BC¹⁰⁺ at a bond length of 2.5, lowest δ state: bounding the mean inverse distance from the nucleus of charge 6 from both sides by a moment bootstrap

An electron moves around two fixed nuclei on the z axis: A, of charge 6, at z = −1.25, and B, of charge 5, at z = 1.25. Its distances are a from A and b from B. E is the lowest level with angular momentum 2 about the z axis. In atomic units, without the constant Coulomb energy between A and B,
  H = −∇²/2 + V, with V = −6/a − 5/b.
Take it as known from a trial state that E ≤ −3.92685. The trial state's other means are not bounds, however. The task is to bound the mean inverse distance from the nucleus of charge 6 in the exact state, without a basis set.

The configurations are |a − b| ≤ 2.5 ≤ a + b. Let c = (a² + b² − 6.25)/(2ab), the cosine of the angle between the directions to A and B. The lowest state is unique and has no nodes beyond those that its symmetry forces, so it is χ times a function of a and b, where χ = (x + iy)². As ∇²χ = 0, ∇²(χf) = χΔf, where Δf = ∇²f + 2∇χ·∇f/χ. Then
  |∇a|² = 1, |∇b|² = 1, ∇a·∇b = c, Δa = 6/a, Δb = 6/b.
The quantity to bound is the mean of O = 1/a. In the trial state, which comes from a large variational calculation, this mean is about 0.640 (computed).

Let ψ be the lowest state, ⟨X⟩ the mean of X with weight |ψ|², and g = ∇ ln(ψ/χ). For any function f, ⟨f(H − E)⟩ = 0, which after integrating by parts reads
  ⟨f|g|²/2 + f(V − E) − Δf/4⟩ = 0.
For any vector field Y, integrating by parts gives
  ⟨Y·g + div Y/2⟩ = 0,
where div includes the weight |χ|², so that div(h∇v) = ∇h·∇v + hΔv. Here Y and ∇f must stay bounded near the charges, have no jumps, and grow at most like a power, so that no boundary term is left. The bootstrap keeps a few of these identities, forgets that they come from a wave function, and allows any probability distribution of the configuration and of g that satisfies them. The bound is the most extreme mean of any allowed distribution. An identity that this distribution already satisfies can't improve it alone. One that it violates may not either, if other distributions tie with it. To prove a bound, add the identities with multipliers, so that f and Y become sums. Completing the square in g gives
  ⟨f(V − E) − Δf/4 + div Y/2 − |Y|²/(2f)⟩ ≤ 0, provided that f ≥ 0.
As f ≥ 0, this stays true with E raised to −3.92685. Call the function in these brackets U. Then if O + U ≥ C everywhere, ⟨O⟩ ≥ C, and if O − U ≤ C everywhere, ⟨O⟩ ≤ C. “Proved” means that this was verified rigorously for all configurations by Bernstein subdivision. Proved bounds are rounded outwards. Limits are for ε → 0⁺, and a vanishing probability can still add to a mean that is large there. The distributions are rounded, so they meet even the kept identities only to within about 3% of their terms.

Each round scans a list of 26 simple identities (27 for the upper bound) for single additions, taking each f with its matching Y. It also looks for groups, by adding all the identities up to some degree and, if they gain, dropping the least useful in turn. It sets aside additions that gain too little, are numerically doubtful, or would bring more than 6 new identities or 14 in all. Of the rest it keeps the one with the largest estimate of ln(old gap/new gap)/(n + 1), even if another has a better bound. Here n is the number of identities added, and the gap is to the trial state's mean of O. Any other additions shown are picked afterwards, and only if their bounds are worse and don't nearly tie. The tests on the distributions also come afterwards, and play no part in the choice.

First the lower bound. Start with (1), (2) and (3):
  (1) f = 1: ⟨|g|²⟩/2 − 6⟨1/a⟩ − 5⟨1/b⟩ − E = 0.
  (2) Y = ∇a: ⟨∇a·g⟩ + 3⟨1/a⟩ = 0.
  (3) Y = ∇b: ⟨∇b·g⟩ + 3⟨1/b⟩ = 0.
With f = 0.168 and Y = 0.003∇a + 0.28∇b, ⟨O⟩ ≥ 0.42 is proved.
The allowed distribution with the smallest ⟨O⟩ is about this one (computed), which no wave function has:
  probability 0.573 at a = 3, b = 3.5 (on the side of A), with g = −0.018∇a − 1.67∇b
  probability 0.39 at a = 2, b = 4.5 (on the axis, on the side of A), with g = −0.018∇a − 1.67∇b
  probability 0.037 at a = 1, b = 1.5 (between A and B, on the side of A), with g = −0.018∇a − 1.67∇b
  probability 0.28ε at a = 2.5 + ε, b = ε (at B), with g = −0.018∇a − 1.67∇b

Round 1. Some of the candidate identities, tested on this distribution with E = −3.92685:
  (4) Y = b∇a: ⟨b∇a·g⟩ + 3⟨b/a⟩ + ⟨c⟩/2 = 0.
    Here the left side is −5.30 + 4.80 + 0.38 ≈ −0.12.
  (5) Y = b∇b: ⟨b∇b·g⟩ + 7/2 = 0.
    Here the left side is −6.43 + 3.50 ≈ −2.93.
  (6) f = a: ⟨a|g|²⟩/2 − 3⟨1/a⟩/2 − 6 − 5⟨a/b⟩ − E⟨a⟩ = 0.
    Here the left side is 3.60 − 0.63 − 6.00 − 6.95 + 9.96 ≈ −0.02.
  (7) Y = a∇b: ⟨a∇b·g⟩ + 3⟨a/b⟩ + ⟨c⟩/2 = 0.
    Here the left side is −4.27 + 4.17 + 0.38 ≈ 0.28.
  (8) f = b²: ⟨b²|g|²⟩/2 − 7/2 − 6⟨b²/a⟩ − 5⟨b⟩ − E⟨b²⟩ = 0.
    Here the left side is 21.3 − 3.5 − 38.2 − 19.1 + 58.9 ≈ 19.4.
  (9) Y = b²∇a: ⟨b²∇a·g⟩ + 3⟨b²/a⟩ + ⟨bc⟩ = 0.
    Here the left side is −21.7 + 19.1 + 3.1 ≈ 0.5.
  (10) Y = b²∇b: ⟨b²∇b·g⟩ + 4⟨b⟩ = 0.
    Here the left side is −25.3 + 15.3 ≈ −10.0.
  (11) f = b: ⟨b|g|²⟩/2 − 3⟨1/b⟩/2 − 5 − 6⟨b/a⟩ − E⟨b⟩ = 0.
    Here the left side is 5.4 − 0.8 − 5.0 − 9.6 + 15.0 ≈ 5.0.
  (12) f = a²: ⟨a²|g|²⟩/2 − 7/2 − 5⟨a²/b⟩ − 6⟨a⟩ − E⟨a²⟩ = 0.
    Here the left side is 9.6 − 3.5 − 18.0 − 15.2 + 26.5 ≈ −0.6.
  (13) Y = a²∇a: ⟨a²∇a·g⟩ + 4⟨a⟩ = 0.
    Here the left side is −8.8 + 10.1 ≈ 1.3.
  (14) Y = a²∇b: ⟨a²∇b·g⟩ + 3⟨a²/b⟩ + ⟨ac⟩ = 0.
    Here the left side is −11.4 + 10.8 + 2.0 ≈ 1.4.
  (15) Y = a∇a: ⟨a∇a·g⟩ + 7/2 = 0.
    Here the left side is −3.34 + 3.50 ≈ 0.16.
Adding identities to those kept so far would give (computed):
  (4), (5), (6) and (7): ⟨O⟩ ≥ 0.544
  (8), (9) and (10): no gain (meaning under about 1% of what is left to gain)
  (4), (5) and (11): no gain
  (12), (13) and (14): ⟨O⟩ ≥ 0.431
  (6), (7) and (15): ⟨O⟩ ≥ 0.430
Keep (4), (5), (6) and (7). Leaving one of them out would give, for example (computed):
  (4), (6) and (7) alone: ⟨O⟩ ≥ 0.466
  (4), (5) and (6) alone: ⟨O⟩ ≥ 0.497
With f = 0.455 + 0.13a and Y = (0.29 + 0.25b)∇a + (0.66 + 0.3a − 0.2b)∇b, ⟨O⟩ ≥ 0.54 is proved.
The allowed distribution with the smallest ⟨O⟩ is about this one (computed), which no wave function has:
  probability 0.791 at a = 1.62, b = 2.2 (on the side of A), with g = −1.26∇a − 1.06∇b
  probability 0.16 at a = 3.69, b = 1.19 (on the axis, on the side of B), with g = −0.629∇a − 1.64∇b
  probability 0.049 at a = 4.1, b = 6.6 (on the axis, on the side of A), with g = −1.96∇a − 0.58∇b

Round 2. Some of the candidate identities, tested on this distribution with E = −3.92685:
  (16) f = ab: ⟨ab|g|²⟩/2 − 3⟨a/b⟩/2 − 3⟨b/a⟩/2 − 5⟨a⟩ − 6⟨b⟩ − ⟨c⟩/2 − E⟨ab⟩ = 0.
    Here the left side is 10.5 − 1.7 − 1.8 − 10.4 − 13.5 − 0.2 + 19.0 ≈ 1.9.
  (17) Y = ab∇a: ⟨ab∇a·g⟩ + 7⟨b⟩/2 + ⟨ac⟩/2 = 0.
    Here the left side is −9.02 + 7.89 + 0.50 ≈ −0.63.
  (18) Y = ab∇b: ⟨ab∇b·g⟩ + 7⟨a⟩/2 + ⟨bc⟩/2 = 0.
    Here the left side is −8.56 + 7.25 + 0.41 ≈ −0.90.
  (12) as above.
    Here the left side is 11.6 − 3.5 − 14.5 − 12.4 + 19.9 ≈ 1.1.
  (14) as above.
    Here the left side is −9.68 + 8.70 + 1.01 ≈ 0.03.
  (15) as above.
    Here the left side is −3.70 + 3.50 ≈ −0.20.
  (13) as above.
    Here the left side is −10.0 + 8.3 ≈ −1.7.
Adding identities to those kept so far would give (computed):
  (16), (17) and (18): ⟨O⟩ ≥ 0.547
  (15): ⟨O⟩ ≥ 0.549
  (12), (13) and (14): ⟨O⟩ ≥ 0.572
Keep (12), (13) and (14). Leaving one of them out would give, for example (computed):
  (12) and (14) alone: ⟨O⟩ ≥ 0.571
  (12) and (13) alone: ⟨O⟩ ≥ 0.555
With f = 1.055 − 0.04a + 0.057a² and Y = (1.15 + 0.247b − 0.02a²)∇a + (1 + 0.15a − 0.26b + 0.14a²)∇b, ⟨O⟩ ≥ 0.57 is proved.
The allowed distribution with the smallest ⟨O⟩ is about this one (computed), which no wave function has:
  probability 0.597 at a = 1.44, b = 2.35 (on the side of A), with g = −1.51∇a − 0.803∇b
  probability 0.3 at a = 2.79, b = 1.36 (on the side of B), with g = −0.959∇a − 1.55∇b
  probability 0.06 at a = 3.25, b = 5.75 (on the axis, on the side of A), with g = −1.54∇a − 0.963∇b
  probability 0.043 at a = 2.4, b = 3.3 (on the side of A), with g = −1.44∇a − 1.02∇b
  probability 0.013ε at a = ε, b = 2.5 + ε (at A), with g = −1.68∇a − 0.33∇b

Round 3. Some of the candidate identities, tested on this distribution with E = −3.92685:
  (16) as above.
    Here the left side is 10.5 − 1.6 − 2.0 − 10.0 − 13.8 − 0.2 + 18.1 ≈ 1.0.
  (17) as above.
    Here the left side is −8.78 + 8.04 + 0.40 ≈ −0.34.
  (15) as above.
    Here the left side is −3.52 + 3.50 ≈ −0.02.
  (18) as above.
    Here the left side is −7.96 + 6.98 + 0.45 ≈ −0.53.
  (9) as above.
    Here the left side is −12.4 + 10.1 + 0.9 ≈ −1.4.
Adding identities to those kept so far would give (computed):
  (15): ⟨O⟩ ≥ 0.575
  (16), (17) and (18): ⟨O⟩ ≥ 0.610
  (9): ⟨O⟩ ≥ 0.582
Keep (16), (17) and (18). Leaving one of them out would give, for example (computed):
  (16) and (17) alone: ⟨O⟩ ≥ 0.585
  (16) and (18) alone: ⟨O⟩ ≥ 0.588
With f = 1.0277 + 0.38a + 0.034a² − 0.023ab and Y = (1.94 − 0.012b − 0.07a² + 0.24ab)∇a + (0.175 + 1.13a + 0.08b + 0.14a² − 0.3ab)∇b, ⟨O⟩ ≥ 0.609 is proved.
One more round was tried, but did not end in a better proved bound.

Now the upper bound. Start with (1), (2) and (3).
With f = 0.118 and Y = 0.57∇a + 0.2∇b, ⟨O⟩ ≤ 2.05 is proved.

Round 1. Adding identities to those kept so far would give (computed):
  (12), (13) and (14): ⟨O⟩ ≤ 0.96
  (6), (7) and (15): ⟨O⟩ ≤ 1.05
  (4), (11) and (15): ⟨O⟩ ≤ 0.76
Keep (4), (11) and (15). Leaving one of them out would give, for example (computed):
  (4) and (11) alone: ⟨O⟩ ≤ 1.03
  (11) and (15) alone: ⟨O⟩ ≤ 1.57
With f = 0.048 + 0.24b and Y = (−0.12 − 0.05a + 0.7b)∇a + 0.4∇b, ⟨O⟩ ≤ 0.769 is proved.
The allowed distribution with the largest ⟨O⟩ is about this one (computed), which no wave function has:
  probability 0.561 at a = 1.05, b = 2.75 (on the side of A), with g = −2.48∇a − 0.56∇b
  probability 0.24 at a = 3.11, b = 1.56 (on the side of B), with g = −1.93∇a − 0.947∇b
  probability 0.12 at a = 1.02, b = 2.69 (on the side of A), with g = −2.47∇a − 0.58∇b
  probability 0.079 at a = 2.05, b = 0.45 (between A and B, on the side of B), with g = −0.59∇a − 2.56∇b

Round 2. Some of the candidate identities, tested on this distribution with E = −3.92685:
  (7) as above.
    Here the left side is −3.02 + 3.29 + 0.17 ≈ 0.44.
  (12) as above.
    Here the left side is 11.4 − 3.5 − 12.5 − 9.7 + 13.3 ≈ −1.0.
  (13) as above.
    Here the left side is −7.17 + 6.48 ≈ −0.69.
  (14) as above.
    Here the left side is −6.73 + 7.49 + 0.58 ≈ 1.34.
  (8) as above.
    Here the left side is 21.5 − 3.5 − 30.5 − 11.4 + 22.4 ≈ −1.5.
  (9) as above.
    Here the left side is −15.3 + 15.3 + 1.0 ≈ 1.0.
  (10) as above.
    Here the left side is −9.34 + 9.10 ≈ −0.24.
  (6) as above.
    Here the left side is 5.57 − 1.15 − 6.00 − 5.49 + 6.36 ≈ −0.71.
Adding identities to those kept so far would give (computed):
  (7): ⟨O⟩ ≤ 0.740
  (12), (13) and (14): ⟨O⟩ ≤ 0.735
  (8), (9) and (10): ⟨O⟩ ≤ 0.743
  (6): ⟨O⟩ ≤ 0.729
Keep (6). With f = 0.358 − 0.14a + 0.255b and Y = (0.55 − 0.38a + 0.7b)∇a + 0.5∇b, ⟨O⟩ ≤ 0.732 is proved.
The allowed distribution with the largest ⟨O⟩ is about this one (computed), which no wave function has:
  probability 0.74 at a = 1.75, b = 1.97 (on the side of A), with g = −2.05∇a − 0.813∇b
  probability 0.24 at a = 0.8, b = 3.3 (on the axis, on the side of A), with g = −2.35∇a − 0.46∇b
  probability 0.02 at a = 2.05, b = 0.45 (between A and B, on the side of B), with g = −0.46∇a − 2.69∇b
  probability 0.11ε at a = 1/ε + 2.5, b = 1/ε (far away, on the axis, on the side of B), with g = −2.78∇a

Round 3. Some of the candidate identities, tested on this distribution with E = −3.92685:
  (7) as above.
    Here the left side is −2.26 + 2.42 + 0.15 ≈ 0.31.
  (12) as above.
    Here the left side tends to +∞.
  (13) as above.
    Here the left side tends to −∞.
  (14) as above.
    Here the left side tends to −∞.
  (5) as above.
    Here the left side is −4.04 + 3.50 ≈ −0.54.
Adding identities to those kept so far would give (computed):
  (7): ⟨O⟩ ≤ 0.716
  (12), (13) and (14): ⟨O⟩ ≤ 0.694
  (5): ⟨O⟩ ≤ 0.716
Keep (12), (13) and (14). Leaving one of them out would give, for example (computed):
  (12) and (14) alone: ⟨O⟩ ≤ 0.707
With f = 1.116 − 0.67a + 0.305b + 0.11a² and Y = (1.8 − 1.36a + 0.8b + 0.2a²)∇a + (0.72 + 0.03a²)∇b, ⟨O⟩ ≤ 0.697 is proved.
The allowed distribution with the largest ⟨O⟩ is about this one (computed), which no wave function has:
  probability 0.53 at a = 1.99, b = 2.71 (on the side of A), with g = −1.97∇a − 0.803∇b
  probability 0.3 at a = 1.45, b = 1.45 (in the midplane), with g = −1.72∇a − 0.957∇b
  probability 0.16 at a = 0.72, b = 3.22 (on the axis, on the side of A), with g = −2.09∇a − 0.44∇b
  probability 0.01 at a = 4.5, b = 2 (on the axis, on the side of B), with g = −1.42∇a − 1.41∇b

Round 4. Some of the candidate identities, tested on this distribution with E = −3.92685:
  (5) as above.
    Here the left side is −3.89 + 3.50 ≈ −0.39.
  (7) as above.
    Here the left side is −2.29 + 2.24 + 0.14 ≈ 0.09.
Adding identities to those kept so far would give (computed):
  (5): ⟨O⟩ ≤ 0.671
  (7): ⟨O⟩ ≤ 0.683
Keep (5). With f = 2.084 − 0.95a + 0.165b + 0.127a² and Y = (3.41 − 1.99a + 0.6b + 0.27a²)∇a + (1.25 − 0.15b − 0.007a²)∇b, ⟨O⟩ ≤ 0.672 is proved.

Together, 0.609 ≤ ⟨O⟩ ≤ 0.672.